A one-dimensional cluster ABCD with contact forces

The real line holds one particle A of mass 1, one particle B of mass 3, one particle C of mass 3 and one particle D of mass 1. H = Σpᵢ²/2mᵢ + Σgᵢⱼδ(xᵢ − xⱼ) over six pairs (ħ = 1), where g(AB) = −1, g(AC) = 1, g(AD) = −3, g(BC) = −2, g(BD) = −4 and g(CD) = −2. Is ABCD stable, and where is the bottom E of its spectrum?

Decimal bounds, including those on the margin of stability, are rounded outwards (lower ones down, upper ones up). Percentages come from the printed bounds.

A pair of reduced mass μ has the cusp exp(−κ|x|), with κ = −μg: κ(AB) = 1 × 3/4 = 3/4, κ(AC) = −1 × 3/4 = −3/4, κ(AD) = 3 × 1/2 = 3/2, κ(BC) = 2 × 3/2 = 3, κ(BD) = 4 × 3/4 = 3 and κ(CD) = 2 × 3/4 = 3/2. So AB is bound at −½ × 3/4 × 1 = −3/8, AD is bound at −½ × 3/2 × 3 = −9/4, BC is bound at −½ × 3 × 2 = −3, BD is bound at −½ × 3 × 4 = −6 and CD is bound at −½ × 3/2 × 2 = −3/2.

Hall–Post: the internal kinetic energy is the sum of the pairs' relative ones with weights (mᵢ + mⱼ)/8, and each weight divides that pair's energy. Dropping the AC repulsion leaves E ≥ −(3/8)/(1/2) − (9/4)/(1/4) − 3/(3/4) − 6/(1/2) − (3/2)/(1/2) = −115/4 = −28.7500.

Barta: E is at least the least Hψ/ψ of any positive ψ. The product ψ of the six cusps cancels every δ, and decays in each gap at the rate a = Σκ of the pairs spanning it. With vᵢ = −∂ᵢ ln ψ/mᵢ, the twelve orderings up to reflection have
ordering | a | v | Hψ/ψ = −Σ½mv² | probability
ABCD | 3/2, 27/4, 6 | −3/2, −7/4, 1/4, 6 | −381/16 | 45/472
ABDC | 3/2, 27/4, 15/4 | −3/2, −7/4, 3, 5/4 | −201/16 | 9/59
ACBD | 3/2, 27/4, 6 | −3/2, −7/4, 1/4, 6 | −381/16 | 45/472
ACDB | 3/2, 27/4, 27/4 | −3/2, −7/4, 0, 9/4 | −213/16 | 5/59
ADBC | 3/2, 9/2, 15/4 | −3/2, −3, 1/4, 5/4 | −129/16 | 27/118
ADCB | 3/2, 9/2, 27/4 | −3/2, −3, −3/4, 9/4 | −225/16 | 15/118
BACD | 27/4, 27/4, 6 | −9/4, 0, 1/4, 6 | −411/16 | 5/236
BADC | 27/4, 27/4, 15/4 | −9/4, 0, 3, 5/4 | −231/16 | 2/59
BCAD | 27/4, 9/2, 6 | −9/4, 3/4, −3/2, 6 | −441/16 | 15/472
BDAC | 27/4, 27/4, 15/4 | −9/4, 0, 3, 5/4 | −231/16 | 2/59
CABD | 15/4, 27/4, 6 | −5/4, −3, 1/4, 6 | −399/16 | 9/236
CBAD | 15/4, 9/2, 6 | −5/4, −1/4, −3/2, 6 | −345/16 | 27/472
The least value, in BCAD, proves E ≥ −441/16 = −27.5625. The probabilities go as 1/Πa, and averaging gives E ≤ −3729/236 ≤ −15.8008.

The v need not be a gradient. Squaring ∂ᵢ + mᵢvᵢ proves E ≥ −max Σ½mv² whenever the separation speeds of two neighbours, before and after their exchange, add up to at least −2g: 2 for AB, −2 for AC, 6 for AD, 4 for BC, 8 for BD and 4 for CD. The optimum rounds to this, with v reversed and negated in mirror images.
ordering | v | Σ½mv²
ABCD | −1.71, −1.58, 0.54, 4.8 | 17.16405
ABDC | −2.49, −1.92, 2.26, 2 | 17.18345
ACBD | −1.31, −1.56, 0.32, 5.01 | 17.2121
ACDB | −1.78, −1.82, −0.68, 2.63 | 17.15935
ADBC | −3.39, −3.43, 0.39, 1.89 | 17.2148
ADCB | −3.04, −3.09, −0.23, 2.27 | 17.20355
BACD | −1.83, 0.04, 0.17, 4.93 | 17.21995
BADC | −2.37, −0.94, 2.58, 1.82 | 17.16395
BCAD | −1.77, 0.71, −1.42, 4.63 | 17.18215
BDAC | −2.52, 0.71, 3.19, 1.23 | 17.13505
CABD | −0.94, −2.69, 0.18, 4.95 | 17.2433
CBAD | −1.49, 0.03, −0.84, 5.2 | 17.2043
In ACBD, for instance, AC has −0.25 − 1.75 = −2 with CABD, CB has 1.88 + 2.12 = 4 with ABCD and BD has 4.69 + 3.31 = 8 with ACDB. Hence E ≥ −17.2433.

For an upper bound, let the rate in a gap depend freely on the two groups that it separates: a = 2.2 for A–BCD, 7 for B–ACD, 4.7 for C–ABD, 5.3 for D–ABC, 7.2 for AB–CD, 6.8 for AC–BD and 5.3 for AD–BC.
ordering | probability | v | Σ½mv² | contacts Σga
ABCD | 0.1093 | −2.2, −5/3, 19/30, 5.3 | 21.23 | −2.2 − 14.4 − 10.6 = −27.2
ABDC | 0.1232 | −2.2, −5/3, 2.5, 47/30 | 13.39 | −2.2 − 28.8 − 9.4 = −40.4
ACBD | 0.1157 | −2.2, −23/15, 0.5, 5.3 | 20.37 | 2.2 − 13.6 − 21.2 = −32.6
ACDB | 0.0876 | −2.2, −23/15, −0.2, 7/3 | 14.13 | 2.2 − 13.6 − 28 = −39.4
ADBC | 0.1674 | −2.2, −3.1, 0.2, 47/30 | 10.97 | −6.6 − 21.2 − 9.4 = −37.2
ADCB | 0.1124 | −2.2, −3.1, −17/30, 7/3 | 15.87 | −6.6 − 10.6 − 14 = −31.2
BACD | 0.0343 | −7/3, −0.2, 19/30, 5.3 | 22.83 | −7 + 7.2 − 10.6 = −10.4
BADC | 0.0387 | −7/3, −0.2, 2.5, 47/30 | 14.99 | −7 − 21.6 − 9.4 = −38
BCAD | 0.0467 | −7/3, 17/30, 0, 5.3 | 22.69 | −14 + 5.3 − 15.9 = −24.6
BDAC | 0.0410 | −7/3, 0.2, 2.1, 47/30 | 14.07 | −28 − 20.4 + 4.7 = −43.7
CABD | 0.0542 | −47/30, −2.1, 0.5, 5.3 | 20.31 | 4.7 − 6.8 − 21.2 = −23.3
CBAD | 0.0695 | −47/30, −0.2, 0, 5.3 | 17.79 | −9.4 − 5.3 − 15.9 = −30.6
The unrounded entries give E ≤ −16.5435, and sums of 3, 8 and 24 such functions give −16.6434, −16.7143 and −16.7543 (0.82 s).

Against E ≤ −16.7543, relative gaps are 72% for Hall–Post, 65% for Barta and 2.6% for the unrounded v, whose bound is −17.1928 (20 ms). Dropping the AC repulsion lowers that to −18.526. Uncertified, the optimum's multipliers (and the trial state) give probability 0.122 (0.150) to ADBC, 0.136 (0.126) to ACBD and 0.126 (0.117) to ABCD, the trial state's three likeliest orderings, while ⟨δ⟩ is 1.63 (1.72) for AB, 1.09 (1.29) for AC, 2.02 (1.86) for AD, 3.72 (3.79) for BC, 3.66 (3.61) for BD and 2.85 (2.76) for CD.

The same bound on the fragments gives thresholds of at least −13.6315 for A + BCD, at least −10.4956 for C + ABD, −6 for AC + BD, −21/4 for AD + BC, at least −3.6447 for B + ACD, at least −3.0410 for D + ABC and −15/8 for AB + CD. So ABCD is stable, by at least 3.1228, or about 19% of |E|.